Weighted cluster bounds for the ionic t–V model on the stacked honeycomb lattice at n = 5/8

Spinless fermions move on an infinite three-dimensional lattice with sites A, B, C and D in each cell. Each cell's bonds, with the far end's cell offset in brackets, are of two types:
  α: A–B, C–D, B–A(1,0,0), D–C(1,0,0), B–A(1,−1,0), D–C(1,−1,0), with t = 1, V = 1.5
  β (between layers): A–C, B–D, C–A(0,0,1), D–B(0,0,1), with t = 0.25, V = 0.38
Each site has five bonds.

  H = Σ_bonds [−t T_ij + V n_i n_j] + Σ_sites ε n_i,

with T_ij = c†_i c_j + h.c. and n_i = c†_i c_i. Here ε = 0.25 on A and D; ε = −0.25 on B and C. There are n = 5/8 fermions per site, or 5/2 per cell, and e is the ground-state energy per site. How well do clusters of 2 to 14 sites bound e from below?

Bounds are rounded outwards (lower ones down, upper ones up), and levels are rounded down unless marked “about”. Unless stated otherwise, gaps and percentages come from the printed numbers.

Single bonds. Sharing each site's terms equally among its bonds writes H − μ Σ n_i, with μ = 3.2, as a sum of two-site operators h.
  α, 6 per cell (1 = A, 2 = B): h = −T_12 + 1.5 n_1 n_2 − 0.59 n_1 − 0.69 n_2. With N = 0 to 2 fermions the lowest levels are 0, −0.64 − 0.05√401 ≥ −1.6413 and 0.22.
  β, 4 per cell (1 = A, 2 = C): h = −0.25 T_12 + 0.38 n_1 n_2 − 0.59 n_1 − 0.69 n_2. The levels are 0, −0.64 − 0.05√26 ≥ −0.8950 and −0.9.
A cell has ⟨Σ n_i⟩ = 2.5, so e ≥ [6 × (−1.6413) + 4 × (−0.9) + 3.2 × 2.5]/4 ≥ −1.3620.

Upper bounds come from trial states. Uncorrelated sites, filled at random so as to minimize just the on-site terms, have energy 0.56375. A Hartree–Fock state with about equal densities on equivalent sites gives e ≤ 0.1688. Separate rods holding 11/15 of the bonds, in matrix-product states of bond dimension 50, give e ≤ 0.2081. A gap is the distance from a lower bound to 0.1688, relative to the energy 0.56375 − 0.1688 ≈ 0.3950 gained over the uncorrelated sites.

Anderson's clusters. Averaging a ground state over the lattice's symmetries keeps its energy and gives equivalent terms equal means. The equivalent sites are A ~ D and B ~ C. So if a cluster operator h has the same total coefficient, for each type of term, as one cell of H − μ Σ n_i, then 4e − 2.5μ = ⟨h⟩, which is at least the lowest level λ of h over all sectors of particle number. Each bound has its own best μ, and a cluster's means refer to a mixture of the lowest states of h with the right density. The table gives the lower bound on e when each total is shared equally, and when the shares are optimized. Sites are named by position, so B100 is site B of cell (1,0,0).
row | sites | shape | bonds | largest sector | equal weights | optimized | gap | seconds
(a) | A000 B000 C000 | path | 1α 1β | 3 | −1.3506 | −0.6164 | 199% | <0.1
(b) | A000 B000 C000 D000 | 4-ring | 2α 2β | 6 | −0.4882 | −0.4882 | 166% | <0.1
(c) | A010 B010 D010 A100 | star | 2α 1β | 6 | −0.4891 | −0.3541 | 132% | <0.1
(d) | A010 B010 C010 D010 A100 | 4-ring, one dangling site | 3α 2β | 10 | −0.5074 | −0.3394 | 129% | 0.1
(e) | A010 B010 D010 A100 A110 | star | 3α 1β | 10 | −0.1639 | −0.1234 | 74% | 0.1
(f) | A010 B010 C010 D010 A100 C100 | two 4-rings | 4α 3β | 20 | −0.5545 | −0.2944 | 117% | 0.1
(g) | B010 C010 D010 B011 C100 C110 | star | 3α 2β | 20 | −0.3286 | −0.2337 | 102% | <0.1
(h) | B010 D010 A100 B100 A110 B110 A200 | 6-ring, one dangling site | 6α 1β | 35 | −0.3098 | −0.1569 | 82% | 0.2
(i) | A010 B010 C010 D010 B011 C100 C110 | 4-ring, three dangling sites | 4α 3β | 35 | −0.6054 | −0.2274 | 100% | 0.3
(j) | B010 D010 A100 B100 C100 A110 B110 A200 | 4-ring, 6-ring | 7α 2β | 70 | −0.2059 | −0.1128 | 71% | 0.3
(k) | A010 B010 C010 D010 A011 B011 C100 C110 | two 4-rings, two dangling sites | 5α 4β | 70 | −0.5655 | −0.2240 | 99% | 0.4
(l) | B010 D010 A100 B100 C100 D100 A110 B110 A200 | two 4-rings, 6-ring | 8α 3β | 126 | −0.1915 | −0.0950 | 67% | 0.3
(m) | A010 B010 C010 D010 B011 A100 C100 A110 C110 | three 4-rings, one dangling site | 6α 5β | 126 | −0.4957 | −0.0568 | 57% | 0.3
(n) | B010 D010 A100 B100 C100 D100 A110 B110 C110 A200 | three 4-rings, 6-ring | 9α 4β | 252 | −0.2177 | −0.0866 | 65% | 0.9
(o) | B010 C010 D010 A011 B011 D011 C100 A101 C110 A111 | three 4-rings, two dangling sites | 6α 6β | 252 | −0.5931 | −0.0515 | 56% | 0.5
(p) | B010 D010 A100 B100 C100 D100 A110 B110 C110 D110 A200 C200 | six 4-rings, two 6-rings | 12α 6β | 924 | −0.0629 | −0.0629 | 59% | 0.4
(q) | A010 B010 C010 D010 B011 D020 A100 C100 A110 C110 D110 A111 | four 4-rings, two dangling sites | 9α 6β | 924 | −0.4949 | −0.0140 | 46% | 2
(r) | A010 B010 C010 D010 A100 B100 C100 D100 A110 B110 C110 D110 A200 C200 | seven 4-rings, two 6-rings | 14α 7β | 3432 | −0.1911 | −0.0133 | 46% | 6
(s) | A010 B010 C010 D010 A011 B011 D011 D020 C100 A101 A110 C110 D110 A111 | five 4-rings, three dangling sites | 10α 8β | 3432 | −0.4716 | −0.0135 | 46% | 18
With equal weights (d), (f), (g), (h), (i), (j), (k), (l), (m), (n), (o), (q), (r) and (s) each lose to some smaller cluster. Optimized, (m) with 9 sites beats every equal-weight row. At equal size, optimized (c) beats (b), (e) beats (d), (g) beats (f), (o) beats (n) and (q) beats (p) despite having fewer bonds.

Number the sites as listed, from 1. Row (a) has bonds α 12, β 13. Its optimized weights, at μ = 6.91, round to
  h = −6 T_12 − T_13 + 9 n_1 n_2 + 1.52 n_1 n_3 − 13.32 n_1 − 14.09 n_2 − 0.23 n_3.
With 0, 1, 2, … fermions the lowest levels are about 0.00, −19.741, −19.741, −17.12. The proved minimum gives e ≥ [−19.7414 + 6.91 × 2.5]/4 = −0.6166. A separate certificate, not shown, has less rounded coefficients, and its own minimum over all particle numbers gives −0.6164.

Row (d) has bonds α 12 25 34, β 13 24. Its optimized weights, at μ = 4.65, round to
  h = −3.12 T_12 − 2.74 T_25 − 0.14 T_34 − 0.2 T_13 − 0.8 T_24 + 0.02 n_1 n_2 + 6.79 n_2 n_5 + 2.19 n_3 n_4 + 0.54 n_1 n_3 + 0.98 n_2 n_4 + 0.06 n_1 − 2.82 n_4 − 6.04 n_5 − 7.12 n_2 − 2.68 n_3.
The levels are about 0.00, −10.05, −12.74, −12.985, −12.980, −8.08. The proved minimum gives e ≥ [−12.9846 + 4.65 × 2.5]/4 = −0.3399. A separate certificate with less rounded coefficients gives −0.3394.

Row (e) has bonds α 12 24 25, β 23. Its optimized weights, at μ = 3.52, round to
  h = −6(T_12 + T_24 + T_25)/3 − T_23 + 9(n_1 n_2 + n_2 n_4 + n_2 n_5)/3 + 1.52 n_2 n_3 − 5.94(n_1 + n_4 + n_5)/3 − 0.6 n_3 − 7.54 n_2.
The levels are about 0.00, −9.295, −9.04, −9.292, −9.294, −3.56. The proved minimum gives e ≥ [−9.2954 + 3.52 × 2.5]/4 ≥ −0.1239. A separate certificate with less rounded coefficients gives −0.1234.

Row (m) has bonds α 12 26 28 34 47 49, β 13 24 45 67 89. In its certificate, at μ = 4.39, h is the sum over rows of the coefficient times the average of the operators.
operators | equal share | mean at equal shares (uncertified) | optimized coefficient, rounded
T_ij on α bonds, total −6:
  T_12, T_26, T_28 | 1/2 | 0.51 | −4.16
  T_34, T_47, T_49 | 1/2 | 0.45 | −1.84
T_ij on β bonds, total −1:
  T_13, T_67, T_89 | 3/5 | 0.36 | −0.13
  T_24 | 1/5 | −0.005 | −0.67
  T_45 | 1/5 | 0.06 | −0.2
n_i n_j on α bonds, total 9:
  n_1 n_2, n_2 n_6, n_2 n_8 | 1/2 | 0.08 | 6.23
  n_3 n_4, n_4 n_7, n_4 n_9 | 1/2 | 0.09 | 2.77
n_i n_j on β bonds, total 1.52:
  n_1 n_3, n_6 n_7, n_8 n_9 | 3/5 | 0.43 | −0.35
  n_2 n_4 | 1/5 | 0.06 | 1.82
  n_4 n_5 | 1/5 | 0.21 | 0.05
n_i on A and D, total −8.28:
  n_1, n_6, n_8 | 3/4 | 0.60 | −4.33
  n_4 | 1/4 | 0.21 | −3.95
n_i on B and C, total −9.28:
  n_2 | 1/5 | 0.33 | −7.46
  n_3, n_7, n_9 | 3/5 | 0.80 | −1.79
  n_5 | 1/5 | 1.00 | −0.03
The levels are about 0.00, −8.39, −11.207, −11.194, −11.203, −11.205, −11.196, −11.200, −10.12, −7.04. The proved minimum gives e ≥ [−11.2069 + 4.39 × 2.5]/4 ≥ −0.0580. A separate certificate with less rounded coefficients gives −0.0568. Equal weights let ⟨n_5⟩ exceed ⟨n_2⟩ by 0.67, and the optimum brings both to about 0.64.

Reweighting (m) gains 0.4389, or 66% of its gap at equal weights. By the unrounded bounds of separate runs, reweighting only n_i gives 91% of that gain, only n_i n_j gives 61% and only T_ij gives 8%. Reweighting all but n_i gives 69%, all but n_i n_j gives 98% and all but T_ij gives 92%.

The gap 0.2256 of (m) splits among the terms of H by the difference of their uncertified means:
term | coefficient per site | mean in the bound | in the best trial state | part of the gap
T_ij on α bonds | −1.5 | 0.521 | 0.417 | 0.156
T_ij on β bonds | −0.25 | 0.132 | 0.099 | 0.008
n_i n_j on α bonds | 2.25 | 0.278 | 0.321 | 0.097
n_i n_j on β bonds | 0.38 | 0.355 | 0.362 | 0.003
n_i on A and D | 0.125 | 0.613 | 0.464 | −0.019
n_i on B and C | −0.125 | 0.637 | 0.786 | −0.019

Result: −0.0133 ≤ e ≤ 0.1688, a gap of 46%. The lower bound comes from row (r), by a separate certificate that is not shown.